Bounds on the magnetization curve of the spin-1/2 Heisenberg antiferromagnet on the line graph of the prismatic pentagonal lattice, J = (3/4, 1, 1, 1, 1)

Spins 1/2 sit on the infinite line graph of the prismatic pentagonal lattice (a site on each of its bonds, with two sites joined if those bonds meet). Its 2D cell has five sites (A, B1, B2, C1, C2), and C1(−1,1) is C1 shifted by (−1,1) cells. Each cell's twelve bonds form five symmetry classes:
class 1, J₁ = 3/4: B1–C1(−1,1), B1–C2(0,1), B2–C1, B2–C2 (making chains)
class 2, J₂ = 1: C1–C2, C1–C2(1,0) (making chains)
class 3, J₃ = 1: A–B1, A–B1(−1,0), A–B2, A–B2(−1,0) (making one-dimensional strands)
class 4, J₄ = 1: B1–B2 (making dimers)
class 5, J₅ = 1: A–A(1,0) (making chains)
H = Σ J Sᵢ·Sⱼ − h Σ Sᶻᵢ counts each bond once, with ħ = 1. Bound the ground-state energy per site e at every h ≥ 0, and the field h* at which all spins become polarized.

Decimal bounds and ranges are rounded outwards (lower ends down, upper ends up), the cone's coefficient of sin²θ up and its highest h down. Gaps and the trial energy's size come from the rounded bounds.

Let c₁, c₂, c₃, c₄, c₅ be the mean of ⟨S·S⟩ over each class, and m that of ⟨Sᶻ⟩, which by site letter is m = (1/5)m(A) + (2/5)m(B) + (2/5)m(C). Then e = (3/5)c₁ + (2/5)c₂ + (4/5)c₃ + (1/5)c₄ + (1/5)c₅ − hm. A piece with total spin T has Tᶻ ≤ T, so any rising line under its levels, plotted against T, is an operator inequality in Tᶻ. Averaged over the piece's symmetry copies, it holds for these means in any state. S₁, S₂, … are a piece's spins as listed, and a sum of spins shares its letter with its quantum number.

The bond B1–C1(−1,1) has levels −3/4, 1/4 at T = 0, 1, so c₁ ≥ max[−3/4, m(B) + m(C) − 3/4].
The bond C1–C2 likewise gives c₂ ≥ max[−3/4, 2m(C) − 3/4].
The bond A–B1 likewise gives c₃ ≥ max[−3/4, m(A) + m(B) − 3/4].
The bond B1–B2 likewise gives c₄ ≥ max[−3/4, 2m(B) − 3/4].
The bond A–A(1,0) likewise gives c₅ ≥ max[−3/4, 2m(A) − 3/4].
(a) On the tetrahedron {A, B1, B2, A(1,0)}, T = S₁+S₂+S₃+S₄ gives S₁·S₂ + S₁·S₃ + S₁·S₄ + S₂·S₃ + S₂·S₄ + S₃·S₄ = (1/2)T(T+1) − 3/2. Its lowest level for each T is −3/2, −1/2, 3/2 at T = 0, 1, 2, and Tᶻ averages to 2m(A) + 2m(B). So
  4c₃ + c₄ + c₅ ≥ max[−3/2, 2m(A) + 2m(B) − 3/2, 4m(A) + 4m(B) − 5/2].
(b) On the triangle {B2, C1, C2}, T = S₁+S₂+S₃ gives S₁·S₂ + S₁·S₃ + S₂·S₃ = (1/2)T(T+1) − 9/8. Its lowest level for each T is −3/4, 3/4 at T = 1/2, 3/2, and Tᶻ averages to m(B) + 2m(C). So
  2c₁ + c₂ ≥ max[−3/4, (3/2)m(B) + 3m(C) − 3/2].

Minimizing e under these, with c₁ ≤ 1/4, c₂ ≤ 1/4, c₃ ≤ 1/4, c₄ ≤ 1/4, c₅ ≤ 1/4, |m(A)| ≤ 1/2, |m(B)| ≤ 1/2 and |m(C)| ≤ 1/2, gives a broken line:
h | optimal c₁, c₂, c₃, c₄, c₅ | optimal m(A), m(B), m(C) | e ≥
0 to 2 | 0, −3/4, −1/4, 1/4, −3/4 | −1/2, 1/2, 0 | −3/5 − (1/10)h
2 to 11/4 | 0, −3/4, 0, 1/4, −3/4 | 0, 1/2, 0 | −2/5 − (1/5)h
11/4 to 4 | 1/4, 1/4, 0, 1/4, −3/4 | 0, 1/2, 1/2 | 3/20 − (2/5)h
above 4 | 1/4, 1/4, 1/4, 1/4, 1/4 | 1/2, 1/2, 1/2 | 11/20 − (1/2)h
As e is concave in h, and its slope is at least −1/2, only the corners need proof, each by a positive combination of the inequalities:
  h = 0: e = (1/10)c₂ + (1/5)(4c₃ + c₄ + c₅) + (3/10)(2c₁ + c₂) ≥ −3/40 − 3/10 − 9/40 = −3/5
  h = 2: e = (1/10)(−m(B)) + (1/10)(c₂ − 2m(C)) + (1/5)(4c₃ + c₄ + c₅ − 2m(A) − 2m(B)) + (1/10)(2c₁ + c₂) + (1/10)(4c₁ + 2c₂ − 3m(B) − 6m(C)) ≥ −1/20 − 3/40 − 3/10 − 3/40 − 3/10 = −4/5
  h = 11/4: e = (1/10)(−m(B)) + (1/10)(c₂ − 2m(C)) + (1/8)(4c₃ + c₄ + c₅ − 2m(A) − 2m(B)) + (3/40)(4c₃ + c₄ + c₅ − 4m(A) − 4m(B)) + (3/20)(4c₁ + 2c₂ − 3m(B) − 6m(C)) ≥ −1/20 − 3/40 − 3/16 − 3/16 − 9/20 = −19/20
  h = 4: e = (1/5)(−m(B)) + (1/5)(−m(C)) + (3/5)(c₁ − m(B) − m(C)) + (2/5)(c₂ − 2m(C)) + (1/5)(4c₃ + c₄ + c₅ − 4m(A) − 4m(B)) ≥ −1/10 − 1/10 − 9/20 − 3/10 − 1/2 = −29/20

Trial states give upper bounds. In the cone state the spins have azimuth 0° at A, 180° at B1, 180° at B2, 285° at C1, 60° at C2 in every cell, and one polar angle θ. So e ≤ −0.2276 sin²θ + (11/20) cos²θ − (1/2)h cos θ, which is least at cos θ ≈ 0.3215 h, up to 1.
State 1 has each class-4 bond at its lowest level with T = Tᶻ = 0, and the other spins up: c₁ = 0, c₂ = 1/4, c₃ = 0, c₄ = −3/4, c₅ = 1/4 and m = 3/10, so e ≤ −(3/10)h.
State 2 has all spins up: c₁ = 1/4, c₂ = 1/4, c₃ = 1/4, c₄ = 1/4, c₅ = 1/4 and m = 1/2, so e ≤ 11/20 − (1/2)h.

The pieces are added one at a time below. Gaps are relative to 0.227, the size of the trial energy at h = 0. The last column is what the inequalities allow once e is at most the trial energy, before that is rounded.
h | e ≥ from bonds | with (a) | with (b) | e ≤ | gap | m over its saturated value
0 | −1.650 | −1.050 | −0.600 | −0.227 (cone) | 164% | ≤ 0.53
1 | −1.650 | −1.050 | −0.700 | −0.307 (cone) | 173% | ≤ 0.74
2 | −1.650 | −1.050 | −0.800 | −0.600 (state 1) | 88% | ≤ 0.85
3 | −1.650 | −1.150 | −1.050 | −0.950 (cone) | 44% | 0.30 to 1.00

Above h = 4 the lower bound equals the polarized state's energy, so h* ≤ 4. The cone is lower than that state up to h = 3.110. Small tilts εu, with u = 1, 0, 0, 0, 0 on A, B1, B2, C1, C2 and reversed with each step along the first axis, do better. As Σ(uᵢ − uⱼ)² is 0, 0, 4, 0 and 4 by class, they change a cell's energy by ε²/2 times hΣSᵢuᵢ² − ΣJSᵢSⱼ(uᵢ − uⱼ)² = (1/2)h − 2, which is negative for h < 4. So h* = 4 exactly.